The Neumann gap of a polyomino of 20 squares

· A · · · · · ·
· B · · · · · ·
· C D E F · · ·
G H · · I J · ·
K L M · N O P Q
R · · · S · T ·

With ∂ψ/∂n = 0 on the boundary of these 20 unit squares, the continuum −∇² has λ₁ = 0. Bound λ₂. Where is its eigenfunction steepest?

Bounds are rounded outwards (lower ones down, upper ones up). Widths come from the printed bounds.

Let m be the mean of ψ on a square. Over adjacent pairs, Σ(m − m′)² ≤ ∫|∇ψ|², and the variance within the squares is at most ∫|∇ψ|²/π². Adding the variances between and within them gives 1/λ₂ ≤ 1/a + 1/π², where a is the gap of the squares' graph Laplacian.

Dropping KL and NO leaves a tree. Join every pair of squares by its path. By Cauchy–Schwarz, 20/a is at most the largest total length of the paths through one link.

link | smaller side | sizes | each side's summed distances to it | total length
DE | ABCDGHKLMR | 10, 10 | 27, 34 | 10×10 + 10×27 + 10×34 = 710
EF | FIJNOPQST | 9, 11 | 25, 37 | 9×11 + 11×25 + 9×37 = 707
CD | ABCGHKLMR | 9, 11 | 18, 44 | 9×11 + 11×18 + 9×44 = 693
FI | IJNOPQST | 8, 12 | 17, 48 | 8×12 + 12×17 + 8×48 = 684
CH | GHKLMR | 6, 14 | 9, 58 | 6×14 + 14×9 + 6×58 = 558
IJ | JOPQT | 5, 15 | 9, 63 | 5×15 + 15×9 + 5×63 = 525
JO | OPQT | 4, 16 | 5, 78 | 4×16 + 16×5 + 4×78 = 456
OP | PQT | 3, 17 | 2, 94 | 3×17 + 17×2 + 3×94 = 367
GH | GKR | 3, 17 | 3, 75 | 3×17 + 17×3 + 3×75 = 327
GK | KR | 2, 18 | 1, 92 | 2×18 + 18×1 + 2×92 = 238
HL | LM | 2, 18 | 1, 78 | 2×18 + 18×1 + 2×78 = 210
IN | NS | 2, 18 | 1, 74 | 2×18 + 18×1 + 2×74 = 202
BC | AB | 2, 18 | 1, 70 | 2×18 + 18×1 + 2×70 = 194
PQ | Q | 1, 19 | 0, 112 | 19 + 112 = 131
PT | T | 1, 19 | 0, 112 | 19 + 112 = 131
KR | R | 1, 19 | 0, 110 | 19 + 110 = 129
LM | M | 1, 19 | 0, 96 | 19 + 96 = 115
NS | S | 1, 19 | 0, 92 | 19 + 92 = 111
AB | A | 1, 19 | 0, 88 | 19 + 88 = 107

So a ≥ 2/71 and λ₂ ≥ 0.0280. The full Laplacian has the diagonal (1, 2, 3, 2, 2, 2, 2, 3, 3, 2, 3, 3, 1, 3, 3, 3, 1, 1, 1, 1). With 0.0418 taken off it, the pivots are 0.958, 0.915, 1.86, 1.42, 1.25, 1.16, 1.96, 1.52, 2.05, 1.47, 2.27, 1.48, 0.284, 2.26, 1.45, 2.27, 0.518, −0.367, 0.305, 0.0011. Only R's is negative, so a > 0.0418 and λ₂ ≥ 0.0416. From above, try a bilinear ψ with these corner values:

  · −15 −15   ·   ·   ·   ·   ·   ·
  · −14 −14   ·   ·   ·   ·   ·   ·
  · −14 −12  −2   6  10   ·   ·   ·
−20 −17 −13  −3   9  14  18   ·   ·
−20 −20 −20 −21  17  18  20  23  24
−22 −21 −21 −21  19  20  22  23  24
−22 −22   ·   ·  20  20  23  23   ·

Summed from A to T, ∫|∇ψ|² = (6 + 16 + 82 + 606 + 622 + 196 + 36 + 190 + 286 + 112 + 16 + 6 + 4 + 30 + 48 + 34 + 6 + 4 + 4 + 4)/6 = 1154/3, ∫ψ² = (7572 + 6568 + 7096 + 2328 + 532 + 3520 + 13356 + 11116 + 7708 + 11080 + 15508 + 15132 + 15502 + 12336 + 14424 + 17440 + 19884 + 17032 + 14044 + 18634)/36 = 57703/9 and ∫ψ = 3/4. Without its mean, ψ gives λ₂ ≤ 0.0600. On triangles of diameter h, Crouzeix–Raviart elements with Liu's correction, and conforming linear ones, give these lower and upper bounds:

h | edges | lower | upper | width/upper | time
1 | 139 | 0.0476 | 0.0603 | 21% | 10 ms
1/2 | 518 | 0.0507 | 0.0558 | 9.1% | 20 ms
1/4 | 1996 | 0.0520 | 0.0541 | 3.9% | 40 ms
1/8 | 7832 | 0.05264 | 0.05345 | 1.5% | 0.4 s (also bounding λ₃ to λ₆)

As the last mesh also gives λ₃ ≥ 0.257, the level is simple. An accurate trial state spends these percentages of its kinetic energy in each square, uncertified:

 · <1  ·  ·  ·  ·  ·  ·
 ·  1  ·  ·  ·  ·  ·  ·
 ·  7 23 24 12  ·  ·  ·
 1  7  ·  · 12  4  ·  ·
 1  1 <1  ·  2  3  2 <1
<1  ·  ·  · <1  · <1  ·

D, E and F take 59% of it, on 15% of the area.